Rydberg blockade on a king's graph with vacancies (11 atoms), at detuning Δ = 6

11 atoms sit on a square grid of spacing 1 (dots are empty):
  1  .  2  3
  4  5  .  6
  7  .  .  8
  .  9 10 11
A radius of 1.6 blockades 15 pairs: 1–4, 1–5, 2–3, 2–5, 2–6, 3–6, 4–5, 4–7, 5–7, 6–8, 7–9, 8–10, 8–11, 9–10, 10–11. No such pair may be doubly excited. In units of half the Rabi frequency, H = −Σ σˣᵢ − Δk on the allowed configurations, where k counts excited atoms and Δ = 6. Bound the lowest energy E₀.

Bounds, including those on Hψ/ψ, ⟨k⟩ and the cliques' levels, are rounded outwards (lower ones down, upper ones up) unless marked ≈. Widths come from the printed bounds.

Keeping the blockade only inside the cliques {1,4,5}, {2,3,6}, {7,9}, {8,10,11} enlarges the space, which can only lower the energy. Each clique is then a superatom whose drive grows as √size, with lowest level −(6 + √(36 + 4×3))/2 > −6.465 and −(6 + √(36 + 4×2))/2 > −6.317, so E₀ ≥ −3×6.465 − 6.317 = −25.712.

Off-diagonal elements are ≤ 0, so E₀ ≥ min Hψ/ψ for any ψ > 0 (Barta). The N(k) configurations with k excitations leave at most F(k) atoms free to be excited. Take ψ = 2.1ᵏ. Then Hψ/ψ (last column) is lowest for an excited set that leaves the most free:
k | N | such a set | its free atoms | F | −k/2.1 − 6k − 2.1F ≥
0 | 1 | {} | {1…11} | 11 | −23.1
1 | 11 | {1} | {2,3,6…11} | 8 | −23.28
2 | 40 | {1,7} | {2,3,6,8,10,11} | 6 | −25.56
3 | 54 | {1,2,7} | {8,10,11} | 3 | −25.73
4 | 21 | {1,2,7,8} | {} | 0 | −25.91
So this ψ gives E₀ ≥ −25.91. From above, ψ = 3.8ᵏ weights the rows by N×14.44ᵏ ≈ 1, 159, 8341, 162,591, 913,036. The unrounded weights give ⟨k⟩ ≥ 3.834, so E₀ ≤ −(6 + 2/3.8)⟨k⟩ ≤ −25.02.

Now let ψ be any function of k. Barta gives E₀ ≥ −25.86 if every ratio r(k) = ψ(k+1)/ψ(k) has F(k)r(k) ≤ 25.86 − 6k − k/r(k−1). Rounding each down:
  r(0) = 25.86/11 → 2.35
  r(1) = (25.86 − 6 − 1/2.35)/8 → 2.429
  r(2) = (25.86 − 12 − 2/2.429)/6 → 2.172
  r(3) = (25.86 − 18 − 3/2.172)/3 → 2.159
and finally 25.86 − 24 − 4/2.159 ≈ 0.0073 ≥ 0. This is a tridiagonal eigenproblem with squared off-diagonals (k+1)F(k) = 11, 16, 18, 12. Rayleigh's upper bound replaces F(k) by its mean (k+1)N(k+1)/N(k), giving 11, 2²×40/11 ≈ 14.5, 3²×54/40 ≈ 12.2, 4²×21/54 ≈ 6.22.

Or each excited atom brings its own factor:
atoms | neighbours | factor | true occupation ≈
1 | 1: {4,5} | 2.38 | 0.68
3 | 3: {2,6} | 2.15 | 0.46
9 | 9: {7,10} | 3.48 | 0.64
11 | 11: {8,10} | 2.15 | 0.65
2 | 2: {3,5,6} | 2.15 | 0.29
4 | 4: {1,5,7} | 2.05 | 0.18
6 | 6: {2,3,8} | 2.15 | 0.19
7 | 7: {4,5,9} | 2.81 | 0.32
8 | 8: {6,10,11} | 2.15 | 0.23
10 | 10: {8,9,11} | 2.15 | 0.07
5 | 5: {1,2,4,7} | 2.05 | 0.08
Of the 127 configurations, none is worse than the first of these three:
  {1,6,7,11} excited, none free: −24 − 1/2.38 − 2/2.15 − 1/2.81 ≥ −25.707
  {1,6,7,10} excited, none free: −24 − 1/2.38 − 2/2.15 − 1/2.81 ≥ −25.707
  {1,3,7,11} excited, none free: −24 − 1/2.38 − 2/2.15 − 1/2.81 ≥ −25.707
So E₀ ≥ −25.707, against −25.91 with one factor.

Barta's and Rayleigh's bounds, each optimized separately, with parameters counted after symmetry and widths relative to the 1.3259 that driving provably gains below −24:
  ψ(k), from the two tridiagonal eigenvalues (4 parameters): [−25.8540, −25.0304], 62%
  a factor per excited atom (11 parameters): [−25.7034, −25.2630], 33%
  × a function of k (14 parameters): [−25.7013, −25.2634], 33%
  × a factor per free atom (22 parameters): [−25.3797, −25.3217], 4.4%
  × pair factors at distance 2 in the blockade graph (30 parameters): [−25.3715, −25.3224], 3.7%
  eigenvector (all 127 configurations): [−25.3260, −25.3259]

With 30 parameters, the ψ found by minimizing ⟨H⟩ has min Hψ/ψ ≈ −27.82, while Barta's best ψ has ⟨H⟩ ≈ −25.3162.

Eigenvectors also give E₀ ≥ −24.3777 at Δ = 5.75 and −26.2779 at 6.25. By concavity in Δ, the ground state's ⟨k⟩ lies between 4(25.3259 − 24.3777) = 3.7928 and 4(26.2779 − 25.3259) = 3.808. So a measurement finds one of the 21 maximum independent sets with probability ≥ ⟨k⟩ − 3 ≥ 0.7928 (numerically 0.82).